Making a bootstrap see the offset charge of a loop of three Josephson junctions

Superconducting islands 1 and 2 and the ground, 0, are joined by the junctions 1–0 (area 0.5), 1–2 (flux phase π) and 2–0. A junction of the default area, 1, has capacitance C and Josephson energy 0.25, in units of e²/2C. H = 4(n − g)ᵀc⁻¹(n − g) + V, where c is the capacitance matrix in units of C, nⱼ = −i ∂/∂φⱼ counts Cooper pairs, with no cut-off, the offset charges are g = (0.5, 0.25), and
  V = −0.125 cos φ₁ − 0.25 cos φ₂ + 0.25 cos(φ₁ − φ₂).
Bound the ground energy E₀.

Bounds, including those on the charging energy, ε and the shift, are rounded outwards (lower ones down, upper ones up). Gaps and percentages come from the printed numbers.

Here c = [1.5, −1; −1, 2], so the charging energy at g = 0 is 4n₁² + 4n₁n₂ + 3n₂². With the offsets it is 4n₁² + 4n₁n₂ + 3n₂² − 5n₁ − 3.5n₂ + 1.6875. With uⱼ = exp(iφⱼ), n − g has the same commutators as n, so squares alone can't prove more than the ground energy at g = 0. But charges are integers, which makes each of these products P nonnegative:
  n₁(n₁ − 1), n₂(n₂ − 1), (n₁ + n₂)(n₁ + n₂ − 1), (n₁ − n₂)(n₁ − n₂ − 1)

Subtracting
  2.3n₁(n₁ − 1) + 0.6(n₁ + n₂)(n₁ + n₂ − 1)
leaves the charging energy 1.1n₁² + 2.8n₁n₂ + 2.4n₂² − 2.1n₁ − 2.9n₂ + 1.6875, which is at least 0.6643 for all real n. Its offset can only raise the energy, so E₀ ≥ 0.6643 + min ε, where ε is the local energy of any exp F under 1.1n₁² + 2.8n₁n₂ + 2.4n₂² + V. Take
  F = 0.07 cos φ₁ + 0.09 cos φ₂ − 0.27 cos(φ₁ − φ₂)
  ∂₁F = −0.07 sin φ₁ + 0.27 sin(φ₁ − φ₂)
  ∂₂F = −0.09 sin φ₂ − 0.27 sin(φ₁ − φ₂)
  ε = −0.03793 − 0.0237 cos φ₁ − 0.03967 cos φ₂ + 0.002695 cos 2φ₁ + 0.00882 cos(φ₁ + φ₂) + 0.05218 cos(φ₁ − φ₂) + 0.00972 cos 2φ₂ + 0.00567 cos(2φ₁ − φ₂) − 0.0243 cos(φ₁ − 2φ₂) + 0.025515 cos(2φ₁ − 2φ₂)
A sum of squares proves ε ≥ −0.108, so E₀ ≥ 0.5563. On the charge states (0, 0), (0, 1), (1, −1), (1, 0), (1, 1),
  H = [1.6875, −0.125, 0.125, −0.0625, 0; −0.125, 1.1875, 0, 0.125, −0.0625; 0.125, 0, 3.1875, −0.125, 0; −0.0625, 0.125, −0.125, 0.6875, −0.125; 0, −0.0625, 0, −0.125, 4.1875],
and the vector (0.03, −0.22, 0.05, 1, 0.03) gives E₀ ≤ 0.6482.

Level L imposes ⟨O†O⟩ ≥ 0 on products of up to L of V's exponentials, or up to L − 1 and one charge, and ⟨O†PO⟩ ≥ 0 on products of up to L − 1. The duals are checked exactly. The gap is the distance to the best upper bound, relative to the shift E₀(g) − E₀(0) ≈ 0.667.

L | free moments | lower bound without P | with P | gap | seconds
1 | 20 | −0.041 | 0.587 | 0.087 | 0.03
2 | 98 | −0.02170 | 0.64467 | 2.7×10⁻⁴ | 0.3
3 | 248 | −0.02167122 | 0.64485103 | 1.8×10⁻⁷ | 5

A trial state with all |nⱼ| ≤ 15 gives E₀ ≤ 0.64485115. At g = 0, the last bound without P and a similar trial state put E₀(0) in [−0.02167122, −0.02167118], so the shift lies in [0.66652221, 0.66652237].

kept at level 2 (selected cases) | lower bound | part of the full gain
no P | −0.0217 | 0%
only ⟨P⟩ ≥ 0 | 0.6209 | 96.4%
only single islands' P | 0.5823 | 90.6%
only P = n₁(n₁ − 1) | 0.5804 | 90.4%
only P = n₂(n₂ − 1) | 0.1009 | 18.4%
only P = (n₁ + n₂)(n₁ + n₂ − 1) | 0.1424 | 24.6%
everything | 0.6446 | 100%

The last optimum without P has ⟨n⟩ = g, and its least ⟨P⟩ is ⟨n₁(n₁ − 1)⟩ = −0.25, which no integer charge allows.

As the first offset varies, with the products P shifted to follow it:

g₁ | E₀, from level 2 and a trial state
0 | [0.162319, 0.162389]
0.2 | [0.51207, 0.51224]
0.4 | [0.93051, 0.93084]
0.6 | [0.39646, 0.39658]
0.8 | [0.123056, 0.123119]